A one-dimensional cluster A₂B₂ with contact forces

The real line holds two bosons A of mass 9 and two bosons B of mass 2. H = Σpᵢ²/2mᵢ + Σgᵢⱼδ(xᵢ − xⱼ) over six pairs (ħ = 1), where g(AA) = −1, g(AB) = −2 and g(BB) = 1. Is A₂B₂ stable, and where is the bottom E of its spectrum?

Decimal bounds, including those on the margin of stability, are rounded outwards (lower ones down, upper ones up). Percentages come from the printed bounds.

A pair of reduced mass μ has the cusp exp(−κ|x|), with κ = −μg: κ(AA) = 1 × 9/2 = 9/2, κ(AB) = 2 × 18/11 = 36/11 and κ(BB) = −1 × 1 = −1. So A₂ is bound at −½ × 9/2 × 1 = −9/4 and AB is bound at −½ × 36/11 × 2 = −36/11.

Hall–Post: the internal kinetic energy is the sum of the pairs' relative ones with weights (mᵢ + mⱼ)/22, and each weight divides that pair's energy. Dropping the BB repulsion leaves E ≥ −(9/4)/(9/11) − 4 × (36/11)/(1/2) = −1273/44 ≥ −28.9319.

Barta: E is at least the least Hψ/ψ of any positive ψ. The product ψ of the six cusps cancels every δ, and decays in each gap at the rate a = Σκ of the pairs spanning it. With vᵢ = −∂ᵢ ln ψ/mᵢ, the four orderings up to reflection have
ordering | a | v | Hψ/ψ = −Σ½mv² | probability, rounded to sum to 1
AABB | 243/22, 144/11, 61/11 | −27/22, −5/22, 83/22, 61/22 | −6561/968 − 225/968 − 6889/484 − 3721/484 = −1273/44 | 0.2546
ABAB | 243/22, 221/22, 61/11 | −27/22, 1/2, 1/2, 61/22 | −6561/968 − 1/4 − 9/8 − 3721/484 = −697/44 | 0.3317
ABBA | 243/22, 221/22, 243/22 | −27/22, 1/2, −1/2, 27/22 | −6561/968 − 1/4 − 1/4 − 6561/968 = −6803/484 | 0.0833
BAAB | 61/11, 221/22, 61/11 | −61/22, −1/2, 1/2, 61/22 | −3721/484 − 9/8 − 9/8 − 3721/484 = −8531/484 | 0.3304
The least value, in AABB, proves E ≥ −1273/44 ≥ −28.9319. The probabilities go as 1/Πa, halved for ABBA and BAAB with no separate mirror image, and averaging with their unrounded values gives E ≤ −19.6146.

The v need not be a gradient. Squaring ∂ᵢ + mᵢvᵢ proves E ≥ −max Σ½mv² whenever the separation speeds of two neighbours, before and after their exchange, add up to at least −2g: 2 for AA, 4 for AB and −2 for BB. The optimum rounds to this, with v reversed and negated in mirror images.
ordering | v | Σ½mv²
AABB | −1.09, −0.09, 3.17, 2.17 | 20.1407
ABAB | −1.45, 0.06, 0.8, 2.82 | 20.29725
ABBA | −1.48, 0.5, −0.5, 1.48 | 20.2136
BAAB | −2.99, −0.5, 0.5, 2.99 | 20.1302
In AABB, for instance, AA has 2 × 1 = 2, AB has 3.26 + 0.74 = 4 with ABAB and BB has 2 × (−1) = −2. Hence E ≥ −20.29725.

For an upper bound, let the rate in a gap depend freely on the two groups that it separates: a = 11.5 for A–AB₂, 5.6 for B–A₂B, 12 for A₂–B₂ and 11.1 for AB–AB.
ordering | probability | v | Σ½mv² | contacts Σga
AABB | 0.2895 | −23/18, −1/18, 3.2, 2.8 | 25.44 | −11.5 − 24 + 5.6 = −29.9
ABAB | 0.3130 | −23/18, 0.2, 11/18, 2.8 | 16.91 | −23 − 22.2 − 11.2 = −56.4
ABBA | 0.0762 | −23/18, 0.2, −0.2, 23/18 | 14.77 | −23 + 11.1 − 23 = −34.9
BAAB | 0.3213 | −2.8, −11/18, 11/18, 2.8 | 19.04 | −11.2 − 11.1 − 11.2 = −33.5
The unrounded entries give E ≤ −19.8302, and sums of 3, 8 and 24 such functions, with identical particles told apart and then symmetrized, give −19.8790, −19.9492 and −19.9663 (1.3 s).

Against E ≤ −19.9663, relative gaps are 45% for Hall–Post, 45% for Barta and 1.1% for the unrounded v, whose bound is −20.1865 (10 ms). Dropping the BB repulsion lowers that to −22.762. Uncertified, the optimum's multipliers (and the trial state) give probability 0.310 (0.313) to BAAB, 0.286 (0.311) to ABAB and 0.344 (0.309) to AABB, the trial state's three likeliest orderings, while ⟨δ⟩ is 6.63 (6.82) for AA, 4.50 (4.43) for AB and 2.24 (2.35) for BB.

The same bound on the fragments gives thresholds of at least −12.2501 for B + A₂B, −72/11 for AB + AB, at least −5.3295 for A + AB₂ and −9/4 for A₂ + B₂. So A₂B₂ is stable, by at least 7.7162, or about 39% of |E|.